Limits on short-range order in an alloy on the honeycomb lattice

The infinite honeycomb lattice consists of the integer points (x, y) with x − y not divisible by 3, with metric R² = x² + xy + y². A fraction θ of the sites hold solute atoms (n = 1), and the rest host atoms (n = 0). Each symmetry class of pairs has a mean P = ⟨nᵢnⱼ⟩ and a Warren–Cowley parameter α = (P − θ²)/(θ − θ²).

class | R² | example | pairs per site
1 | 1 | (1,0) to (0,1) | 3/2
2 | 3 | (2,0) to (0,1) | 3
3 | 4 | (−1,0) to (1,0) | 3/2
5 | 9 | (−2,0) to (1,0) | 3

Bound α₅ from both sides, over all arrangements with (θ, α₁, α₂, α₃) = (1/6, 0.05, 0.5, 0.1), (1/2, −0.4, 0.05, −0.25), (2/5, 0.3, 0.25, −0.05), (1/2, −0.2, −0.3, 0.05), (1/6, 0.15, 0, 0.25), (1/2, −0.8, 0.6, −0.6), (1/5, 0.15, 0.4, 0.7), (1/4, −0.2, −0.3, 0.75) or (1/4, −0.25, −0.3, 0.6).

An inequality that holds in every state of a small cluster can be averaged over all the cluster's symmetry images. That makes it a linear constraint on the moments (θ, P₁, P₂, P₃, P₅) in any configuration, periodic or not. Below, a, b, c, … are the values on a cluster's sites, in order, and brackets give the classes of their pairs. Coexisting domains of periodic structures attain any weighted mean of their moments.

For (1/6, 0.05, 0.5, 0.1), P = (1 + 5α)/36.
Trivially P₁ ≥ 0, so α₁ ≥ −1/5. Let I be the pure host, with moments (0, 0, 0, 0, 0). Let II be solute atoms only where x − y ≡ 1, 4, 8, 11 mod 15 (10-site cell), with moments (2/5, 0, 4/15, 1/15, 2/15). The mixture (7/12) I + (5/12) II attains it.
On the pair a (1,0), b (0,1) [in class 1], L₁ = ⟨a(1−b)⟩ = θ − P₁ ≥ 0.
P₁ = θ − L₁ ≤ 1/6, so α₁ ≤ 1. Let III be the pure solute, with moments (1, 1, 1, 1, 1). The mixture (5/6) I + (1/6) III attains it.

Now fix α₁ = 0.05, so that P₁ = 5/144.
Trivially P₂ ≥ 0, so α₂ ≥ −1/5. Let IV be solute atoms only at (0,1), with periods (3,0), (0,3) (6-site √3×√3 cell), with moments (1/6, 0, 0, 0, 1/6). Let V be solute atoms only where y ≡ 0 mod 3 (6-site √3×√3 cell), with moments (1/3, 1/9, 0, 1/9, 1/3). The mixture (5/16) I + (3/8) IV + (5/16) V attains it.
On (2,0), (0,1) [in class 2], L₂ = ⟨b(1−a)⟩ = θ − P₂ ≥ 0.
P₂ = θ − L₂ ≤ 1/6, so α₂ ≤ 1. Let VI be solute atoms only where x − y ≡ 1 mod 3 (2-site cell), with moments (1/2, 0, 1/2, 0, 1/2). The mixture (101/144) I + (19/72) VI + (5/144) III attains it.

Now fix α₂ = 0.5, so that P₁ = 5/144 and P₂ = 7/72.
Trivially P₃ ≥ 0, so α₃ ≥ −1/5. Let VII be solute atoms only where x − y ≡ 1, 2 mod 6 (4-site cell), with moments (1/2, 1/3, 1/6, 0, 1/6). The mixture (19/36) I + (5/24) IV + (23/144) VI + (5/48) VII attains it.
On the right triangle a (−1,0), b (1,0), c (0,1) [bc in class 1; ac in 2; ab in 3], the integer N = b+c−a has ⟨N⟩ = θ and ⟨N²⟩ = 3θ + 2P₁ − 2P₂ − 2P₃, so N(N−1) ≥ 0 gives L₃ = θ + P₁ − P₂ − P₃ ≥ 0.
P₃ = θ + P₁ − P₂ − L₃ ≤ 5/48, so α₃ ≤ 11/20. Let VIII be solute atoms only at (0,1), (2,1), with periods (2,2), (−2,4) (8-site 2×2 cell), with moments (1/4, 0, 0, 1/4, 0). Let IX be host atoms only at (0,1), (2,1), with periods (2,2), (−2,4) (8-site 2×2 cell), with moments (3/4, 1/2, 1/2, 3/4, 1/2). The mixture (43/72) I + (5/24) VIII + (1/8) VI + (5/72) IX attains it.

Now fix α₃ = 0.1, so that P₁ = 5/144, P₂ = 7/72 and P₃ = 1/24.
On the centred triangle a (−1,0), b (2,0), c (0,1), d (−1,3) [ac, bc, cd in 2; ab, ad, bd in 5], N = a+b−c+d has ⟨N⟩ = 2θ and ⟨N²⟩ = 4θ − 6P₂ + 6P₅, so N(N−1) ≥ 0 gives L₄ = θ − 3P₂ + 3P₅ ≥ 0.
P₅ = (3P₂ + L₄ − θ)/3 ≥ 1/24, so α₅ ≥ 1/10. Let X be solute atoms only at (0,−1), (5,0), (0,1), (2,1), (1,3), (1,5), with periods (3,3), (−3,6) (18-site 3×3 cell), with moments (1/3, 0, 1/9, 2/9, 0). Let XI be solute atoms only where x − y ≡ 1, 2 mod 9 (6-site cell), with moments (1/3, 2/9, 1/9, 0, 0). Let XII be solute atoms only where x − y ≡ 1, 2, 4, 11 mod 12 (8-site cell), with moments (1/2, 1/3, 1/3, 1/3, 1/6). The mixture (193/336) I + (9/224) X + (19/224) XI + (85/336) II + (1/21) XII attains it.
On (−1,0), (1,0), (2,0) [bc in 1; ab in 3; ac in 5], (b+c−a)(b+c−a−1) ≥ 0 gives L₅ = θ + P₁ − P₃ − P₅ ≥ 0.
P₅ = θ + P₁ − P₃ − L₅ ≤ 23/144, so α₅ ≤ 19/20. The mixture (89/144) I + (3/16) V + (1/6) VI + (1/36) IX attains it. These bounds on α₅ span 71% of a lone pair's range, −1/5 to 1. They rule out α₅ = 0.

For (1/2, −0.4, 0.05, −0.25), P = (1 + α)/4, so P₁ = 3/20, P₂ = 21/80 and P₃ = 3/16.
On (0,1), (3,1), (0,4) [all pairs in class 5], (a+b+c−1)(a+b+c−2) ≥ 0 gives L₆ = 1 − 3θ + 3P₅ ≥ 0.
P₅ = (3θ + L₆ − 1)/3 ≥ 1/6, so α₅ ≥ −1/3. Let XIII be solute atoms only at (0,−1), (2,0), (−1,1), (0,1), (1,2), (1,3), with periods (3,−3), (3,3) (12-site cell), with moments (1/2, 1/9, 5/18, 2/9, 1/6). Let XIV be solute atoms only where x − y ≡ 0, 1 mod 4 (8-site cell), with moments (1/2, 1/6, 1/3, 1/6, 1/6). Let XV be solute atoms only where x − y ≡ 1, 2, 4, 5 mod 12 (8-site cell), with moments (1/2, 5/12, 1/3, 1/4, 1/6). The mixture (261/320) XIII + (3/160) XIV + (49/320) VII + (1/80) XV attains it.
P₅ = θ + P₁ − P₃ − L₅ ≤ 37/80, so α₅ ≤ 17/20. Let XVI be solute atoms only where 4x − y ≡ 1, 2, 4, 11 mod 12 (8-site cell), with moments (1/2, 1/6, 1/6, 1/3, 1/3). Let XVII be solute atoms only at (0,1), (2,1), (0,2), with periods (3,0), (0,3) (6-site √3×√3 cell), with moments (1/2, 2/9, 1/6, 2/9, 1/2). Let XVIII be host atoms only where x ≡ 0 mod 3 (6-site √3×√3 cell), with moments (2/3, 4/9, 1/3, 4/9, 2/3). The mixture (3/80) V + (23/80) VI + (9/40) XVI + (33/80) XVII + (3/80) XVIII attains it. These bounds on α₅ span 59% of a lone pair's range, −1 to 1.

For (2/5, 0.3, 0.25, −0.05), P = (4 + 6α)/25, so P₁ = 29/125, P₂ = 11/50 and P₃ = 37/250.
P₅ = (3P₂ + L₄ − θ)/3 ≥ 13/150, so α₅ ≥ −11/36. Let XIX be solute atoms only at (0,−1), (1,−1), (−1,0), (1,0), (−1,1), (0,1), with periods (3,3), (−3,6) (18-site 3×3 cell), with moments (1/3, 2/9, 1/9, 1/9, 0). The mixture (67/4500) I + (19/1500) X + (611/1500) XIX + (203/900) II + (382/1125) XV attains it.
On the sites of L₅, (a+b−c)(a+b−c−1) ≥ 0 gives L₇ = θ − P₁ + P₃ − P₅ ≥ 0.
P₅ = θ − P₁ + P₃ − L₇ ≤ 79/250, so α₅ ≤ 13/20. The mixture (11/50) I + (36/125) V + (31/250) VI + (63/250) VII + (29/250) III attains it. These bounds on α₅ span 57% of a lone pair's range, −2/3 to 1.

For (1/2, −0.2, −0.3, 0.05), P = (1 + α)/4, so P₁ = 1/5, P₂ = 7/40 and P₃ = 21/80.
On a (1,−1), b (−1,0), c (1,0), d (2,0), e (0,1) [ac, cd, ce in 1; ab, ad, ae, be, de in 2; bc in 3; bd in 5], N = a+b+c+d+e has ⟨N⟩ = 5θ and ⟨N²⟩ = 5θ + 6P₁ + 10P₂ + 2P₃ + 2P₅, so (N−2)(N−3) ≥ 0 gives L₈ = 3 − 10θ + 3P₁ + 5P₂ + P₃ + P₅ ≥ 0.
P₅ = 10θ + L₈ − 3 − 3P₁ − 5P₂ − P₃ ≥ 21/80, so α₅ ≥ 1/20. Let XX be solute atoms only where x + y ≡ 0 mod 2 (4-site cell), with moments (1/2, 1/6, 1/6, 1/2, 1/6). Let XXI be solute atoms only where 4x − y ≡ 1, 2, 8, 10, 13, 17 mod 18 (12-site cell), with moments (1/2, 1/6, 2/9, 2/9, 1/6). The mixture (23/40) XVI + (3/40) XX + (3/20) XXI + (1/5) VII attains it.
P₅ = θ + P₁ − P₃ − L₅ ≤ 7/16, so α₅ ≤ 3/4. The mixture (3/80) V + (1/40) VI + (3/8) XVI + (21/40) XVII + (3/80) XVIII attains it. These bounds on α₅ span 35% of a lone pair's range, −1 to 1. They rule out α₅ = 0.

For (1/6, 0.15, 0, 0.25), P = (1 + 5α)/36, so P₁ = 7/144, P₂ = 1/36 and P₃ = 1/16.
Trivially P₅ ≥ 0, so α₅ ≥ −1/5. Let XXII be solute atoms only where 4x − 7y ≡ 1, 2, 11, 28 mod 36 (24-site cell), with moments (1/6, 0, 0, 0, 0). Let XXIII be solute atoms only where x − y ≡ 1, 5 mod 9 (6-site cell), with moments (1/3, 0, 1/9, 1/9, 0). The mixture (53/144) I + (7/48) XXII + (17/72) VIII + (1/32) XXIII + (7/32) XI attains it.
P₅ = θ + P₁ − P₃ − L₅ ≤ 11/72, so α₅ ≤ 9/10. The mixture (17/48) I + (3/8) IV + (1/18) VIII + (3/16) V + (1/36) III attains it. These bounds on α₅ span 92% of a lone pair's range, −1/5 to 1.

For (1/2, −0.8, 0.6, −0.6), P = (1 + α)/4, so P₁ = 1/20, P₂ = 2/5 and P₃ = 1/10.
On the sites of L₅, (a+b+c−1)(a+b+c−2) ≥ 0 gives L₉ = 1 − 3θ + P₁ + P₃ + P₅ ≥ 0.
P₅ = 3θ + L₉ − 1 − P₁ − P₃ ≥ 7/20, so α₅ ≥ 2/5. The mixture (11/20) VI + (9/20) XIII attains it.
P₅ = θ + P₁ − P₃ − L₅ ≤ 9/20, so α₅ ≤ 4/5. The mixture (7/10) VI + (3/10) XVI attains it. These bounds on α₅ span 20% of a lone pair's range, −1 to 1. They rule out α₅ = 0.

For (1/5, 0.15, 0.4, 0.7), P = (1 + 4α)/25, so P₁ = 8/125, P₂ = 13/125 and P₃ = 19/125.
On a (0,−2), b (3,−2), c (−1,0), d (1,0), e (2,0), f (0,1), add these lines, whose means follow the arrows:
  2d + c + e → 4θ
  −(ac + be + cf + ef) → −4P₂
  −2(bd + cd) → −4P₃
  ab + af + bf + ce → 4P₅
  bc − ae → 0, in a further class 6, with R² = 12
Over 2⁶ states the least sum is 0, so L₁₀ = θ − P₂ − P₃ + P₅ ≥ 0.
P₅ = P₂ + P₃ + L₁₀ − θ ≥ 7/125, so α₅ ≥ 1/10. The mixture (64/125) I + (4/125) VIII + (9/25) X + (6/125) XII + (6/125) III attains it.
P₅ = θ + P₁ − P₃ − L₅ ≤ 14/125, so α₅ ≤ 9/20. The mixture (202/375) I + (86/375) VIII + (3/125) V + (32/375) VI + (46/375) IX attains it. These bounds on α₅ span 28% of a lone pair's range, −1/4 to 1. They rule out α₅ = 0.

For (1/4, −0.2, −0.3, 0.75), P = (1 + 3α)/16, so P₁ = 1/40, P₂ = 1/160 and P₃ = 13/64.
On a (0,−1), b (−2,0), c (−1,0), d (1,0), e (−1,1), f (0,1), g (0,2), add:
  c + f → 2θ
  −(ac + bc + ce + df + ef + fg) → −6P₁
  ab + ad + ae + be + cf + de + dg + eg → 8P₂
  −(af + cd) → −2P₃
  ag + bd → 2P₅
Over 2⁷ states the least sum is 0, so L₁₁ = θ − 3P₁ + 4P₂ − P₃ + P₅ ≥ 0.
P₅ = 3P₁ + P₃ + L₁₁ − θ − 4P₂ ≥ 1/320, so α₅ ≥ −19/60. Let XXIV be solute atoms only at (0,1), (1,3), with periods (2,2), (−2,4) (8-site 2×2 cell), with moments (1/4, 1/12, 0, 0, 0). Let XXV be solute atoms only where y ≡ 0 mod 4 (8-site cell), with moments (1/4, 1/12, 0, 1/12, 1/12). The mixture (3/160) I + (31/40) VIII + (9/80) XXIV + (3/80) XXV + (9/160) XIX attains it.
P₅ = θ + P₁ − P₃ − L₅ ≤ 23/320, so α₅ ≤ 1/20. The mixture (13/160) I + (57/80) VIII + (63/320) V + (1/160) VI + (1/320) III attains it. These bounds on α₅ span 28% of a lone pair's range, −1/3 to 1.

For (1/4, −0.25, −0.3, 0.6), P = (1 + 3α)/16, so P₁ = 1/64, P₂ = 1/160 and P₃ = 7/40.
On a (0,−1), b (1,−1), c (−1,0), d (1,0), e (2,0), f (−1,1), g (0,1), k (2,1), l (0,2), m (1,2), add:
  −(a + b + c + e + f + k + l + m) − 2(d + g) → −12θ
  2dg + ab + ac + bd + cf + de + ek + fg + gl + km + lm → 12P₁
  ad + af + bc + be + bg + cg + df + dk + dl + eg + em + fl + gm + kl → 14P₂
  ag + cd + dm + gk → 4P₃
  al + bm + ce + fk → 4P₅
Over 2¹⁰ states the least sum is −2, so L₁₂ = 1 − 6θ + 6P₁ + 7P₂ + 2P₃ + 2P₅ ≥ 0.
P₅ = (6θ + L₁₂ − 1 − 6P₁ − 7P₂ − 2P₃)/2 ≥ 1/160, so α₅ ≥ −3/10. Let XXVI be solute atoms only where 4x − y ≡ 1, 11 mod 12 (8-site cell), with moments (1/4, 0, 0, 1/6, 1/12). The mixture (9/160) XXII + (3/40) XXVI + (5/8) VIII + (3/16) XXIV + (9/160) XXIII attains it.
P₅ = θ + P₁ − P₃ − L₅ ≤ 29/320, so α₅ ≤ 3/20. Let XXVII be solute atoms only at (2,0), (0,1), with periods (3,0), (0,3) (6-site √3×√3 cell), with moments (1/3, 0, 1/6, 0, 1/3). The mixture (57/320) IV + (3/160) XXVI + (5/8) VIII + (3/80) XXVII + (9/64) V attains it. These bounds on α₅ span 34% of a lone pair's range, −1/3 to 1.

The searches whose results were kept took 0.5 s, with candidate clusters and inequalities already listed.